Pairing of 47 active electrons in shells of a cubic grain: quasi-spin bounds

Above ten frozen levels, the model keeps six levels at ε = 0, 2, 4, 5, 7, 8 (in model units), with room for 3, 3, 6, 4, 6, 6 time-reversed pairs. Of the 47 electrons, one in level 5 stays unpaired (seniority 1), and its fixed energy 7 is left out. With p_j pairs in level j, and S₊ = Σ S_j₊ creating a pair in any state,
H = 4 p₂ + 8 p₃ + 10 p₄ + 14 p₅ + 16 p₆ − G S₊S₋, G = 0.8.
Bound the lowest energy E in this sector.

Bounds are rounded outwards (lower ones down, upper ones up), and the terms that go into them to the safe side. Gaps come from the printed numbers, unless stated otherwise.

Blocking leaves Ω = 3, 3, 6, 4, 5, 6 places for 23 pairs. The levels are quasi-spins 3/2, 3/2, 3, 2, 5/2, 3, with S_j₊S_j₋ = p_j(Ω_j − p_j + 1). The Fermi sea p = (3, 3, 6, 4, 5, 2) gives E ≤ 202 − 0.8·(3·1 + 3·1 + 6·1 + 4·1 + 5·1 + 2·5) = 177.2. The total quasi-spin is ≤ 27/2, so its Casimir gives S₊S₋ ≤ 23·5 = 115 and E ≥ 202 − 0.8·115 = 110. The state φ that attains 115 fills each level to 23/27, and has energy (23/27)·266 − 92 ≤ 134.6.

Cauchy–Schwarz. Here the hole ordering S₊S₋ = S₋S₊ + 19 does better. With weights w = 0.079, 0.091, 0.216, 0.158, 0.217, 0.239 of sum 1, S₋S₊ ≤ Σ S_j₋S_j₊/w_j, so H ≥ Σ f_j(p_j) − 15.2 with convex f_j:
f₁ = −(0.8/0.079)(p + 1)(3 − p), increments −10.1, 10.1, 30.4
f₂ = 4 p − (0.8/0.091)(p + 1)(3 − p), increments −4.8, 12.8, 30.4
f₃ = 8 p − (0.8/0.216)(p + 1)(6 − p), increments −6.8, 0.6, 8.0, 15.4, 22.8, 30.2
f₄ = 10 p − (0.8/0.158)(p + 1)(4 − p), increments −0.1, 10.0, 20.1, 30.3
f₅ = 14 p − (0.8/0.217)(p + 1)(5 − p), increments 2.9, 10.3, 17.7, 25.1, 32.4
f₆ = 16 p − (0.8/0.239)(p + 1)(6 − p), increments 2.6, 9.3, 16.0, 22.7, 29.4, 36.1
The 23 smallest increments end at 30.3 (next: 30.4) and give p = (2, 2, 6, 4, 4, 5), so E ≥ −30.38 − 18.38 + 48 + 40 + 37.56 + 59.91 − 15.2 ≥ 121.5.

Schur complement. The state φ draws 23 of 27 places without replacement, so its energy variance is (23·4/26)·[3348/27 − (266/27)²] ≤ 95.33. Orthogonal to φ the quasi-spin is ≤ 25/2, so S₊S₋ ≤ 22·4 and H ≥ 202 − 0.8·88 = 131.6. With φ's energy rounded down, the lower root of (134.59 − E)(131.6 − E) = 95.33 gives E ≥ 123.2.

Two-level pieces. Write H as a sum of five pieces, each with one step of the spectrum and a share of G, so that E is at least the sum of their minima. With q pairs above level k, a piece is tridiagonal in q, for two quasi-spins that Perron–Frobenius makes maximal.
k | piece | quasi-spins | q | lowest ≥
1 | 4 q − 0.072 S₊S₋ | 3/2, 12 | 20 to 23 | 72.33
2 | 4 q − 0.16 S₊S₋ | 3, 21/2 | 17 to 21 | 51.62
3 | 2 q − 0.128 S₊S₋ | 6, 15/2 | 11 to 15 | 9.91
4 | 4 q − 0.296 S₊S₋ | 8, 11/2 | 7 to 11 | 1.67
5 | 2 q − 0.144 S₊S₋ | 21/2, 3 | 2 to 6 | −7.11
Piece 1 has diagonal (72.584, 77.664, 83.032, 88.688) and off-diagonal −0.072·(√252, √264, √138). Shifted by −72.33, its pivots are 0.254, 0.191, 3.53, 16 > 0.
Piece 2 has diagonal (53.44, 58.88, 64.96, 71.68, 79.04) and off-diagonal −0.16·(√432, √570, √480, √252). Shifted by −51.62, its pivots are 1.82, 1.18, 1.01, 7.90, 27 > 0.
Piece 3 has diagonal (13.424, 15.04, 17.168, 19.808, 22.96) and off-diagonal −0.128·(24, √858, √840, √540). Shifted by −9.91, its pivots are 3.51, 2.44, 1.51, 0.766, 1.5 > 0.
Summing all five, E ≥ 128.42.

Barta. No off-diagonal element of H is positive, so E is at least the least local energy Hψ/ψ of any ψ > 0. With the amplitude Π x_j^p_j on each placement of the 23 pairs, Hψ/ψ = Σ 2ε_j p_j − G[23 + (Σ p_j/x_j)(Σ (Ω_j − p_j) x_j)]. For x = 1, 0.8772, 0.7541, 0.6927, 0.5699, 0.5085, the five lowest of the 124 fillings p and the highest are
(0, 2, 6, 4, 5, 6): 262 − 0.8·(23 + 36.5839·3.8772) ≥ 130.125
(2, 0, 6, 4, 5, 6): 254 − 0.8·(23 + 36.3039·3.6316) ≥ 130.127
(3, 3, 2, 4, 5, 6): 234 − 0.8·(23 + 35.4196·3.0164) ≥ 130.128
(3, 3, 6, 0, 5, 6): 226 − 0.8·(23 + 34.9494·2.7708) ≥ 130.129
(3, 3, 6, 4, 1, 6): 210 − 0.8·(23 + 33.7051·2.2796) ≥ 130.132
(1, 3, 6, 4, 5, 4): 234 − 0.8·(23 + 34.79073·3.017) ≥ 131.629
So E ≥ 130.125.

The projected BCS state (S₁₊ + 0.87 S₂₊ + 0.74 S₃₊ + 0.68 S₄₊ + 0.56 S₅₊ + 0.5 S₆₊)²³|blocked⟩/23! has a squared norm of about 0.000245, the t²³ coefficient of (1 + t)³ (1 + 0.7569 t)³ (1 + 0.5476 t)⁶ (1 + 0.4624 t)⁴ (1 + 0.3136 t)⁵ (1 + 0.25 t)⁶. It has ⟨p⟩ ≈ 2.80, 2.74, 5.31, 3.46, 4.06, 4.63 and, from unrounded values, Σ 2ε_j⟨p_j⟩ ≤ 218.9023 and ⟨S₊S₋⟩ ≥ 110.4293, so E ≤ 218.9023 − 0.8·110.4293 ≤ 130.559. Barta's least and greatest local energies Hψ/ψ for a converged ψ > 0 (124 components, 20 ms) give 130.557 ≤ E ≤ 130.558, with ⟨p⟩ ≈ 2.80, 2.74, 5.31, 3.46, 4.05, 4.63. That upper bound is a gain of 46.642 on the sea, of which this projected state misses 0.0021%.

The column G = 0.8 gives the gap from each lower bound above to 130.558, as a share of that gain. The other two use their own gains, and retuned, unrounded bounds.
method | G = 0.2 | G = 0.8 | G = 3.2 | time
Casimir | 290% | 44% | 9.6% | <1 ms
Cauchy–Schwarz | 23% | 19% | 16% | 50 ms
Schur | 260% | 16% | 0.17% | <1 ms
two-level pieces | 48% | 4.6% | 0.28% | 0.1 s
Barta | 16% | 0.93% | 0.053% | 50 ms